The binding threshold of a Mie (8, 4) potential in three dimensions

A particle in three dimensions has H = −∇² + V with V = gP and P = 1/r⁸ − 1/r⁴ (ħ²/2m = 1). Enclose the coupling g* > 0 above which it has a negative level with angular momentum ℓ = 2.

Bounds are rounded outwards (lower ones down, upper ones up). Gaps and percentages come from the rounded numbers as printed.

Writing ψ = r²Yf(r), with Y a spherical harmonic, makes f a radial function in 7 dimensions, with ∇²f = f″ + 6f′/r and weight r⁶. For real W(r), integrating ‖f′ + Wf‖² by parts gives H = A†A + U, with A = d/dr + W and U = V + div W − W², where div W = W′ + 6W/r (it is enough to treat f that vanish near r = 0). As A†A ≥ 0, H ≥ inf U, and a number lies under U if the difference can be written with no negative term. If U ≥ 0 at some g, nothing binds there or at any smaller g.

At g = 30, W = 5/r − 6/r³ has
  div W = 25/r² − 18/r⁴ and W² = 25/r² − 60/r⁴ + 36/r⁶
  r⁸U = 12r⁴ − 36r² + 30 = 12(r² − 3/2)² + 3 ≥ 0
so g* ≥ 30.

At g = 35, W = 19/(4r) − 11/(4r³) − 9/(2r⁴) has
  div W = 95/(4r²) − 33/(4r⁴) − 9/r⁵ and W² = 361/(16r²) − 209/(8r⁴) − 171/(4r⁵) + 121/(16r⁶) + 99/(4r⁷) + 81/(4r⁸)
  r⁸U = 19r⁶/16 − 137r⁴/8 + 135r³/4 − 121r²/16 − 99r/4 + 59/4 = (r − 1)²[(r − 2)²(19r²/16 + 57r/8 + 5/48) + (121/12)(r − 13/11)²] + 1/4 ≥ 0
so g* ≥ 35.

Take f = φ = r⁸ e^(−6r). Averaging over the normalized φ², ⟨rⁿ⁺¹⟩/⟨rⁿ⟩ = (n + 23)/12, so ⟨1/r⁸⟩ = 20736/621775, ⟨1/r⁴⟩ = 864/7315, ⟨1/r²⟩ = 24/77 and ⟨1/r⟩ = 6/11. Then
  kinetic = ⟨36 − 96/r + 64/r²⟩ = 36 − 576/11 + 1536/77 = 276/77
  potential/g = ⟨−1/r⁴ + 1/r⁸⟩ = −864/7315 + 20736/621775 = −52704/621775
so it binds once g > (276/77)/(52704/621775) = 185725/4392, and g* ≤ 185725/4392 < 42.3.

So 35.0 ≤ g* ≤ 42.3, a gap of 20% of g* itself. Numerically (uncertified) g* ≈ 35.70. On the same scale the lower bounds 30.0 and 35.0 miss it by 16% and 2.0%, and the upper by 18%.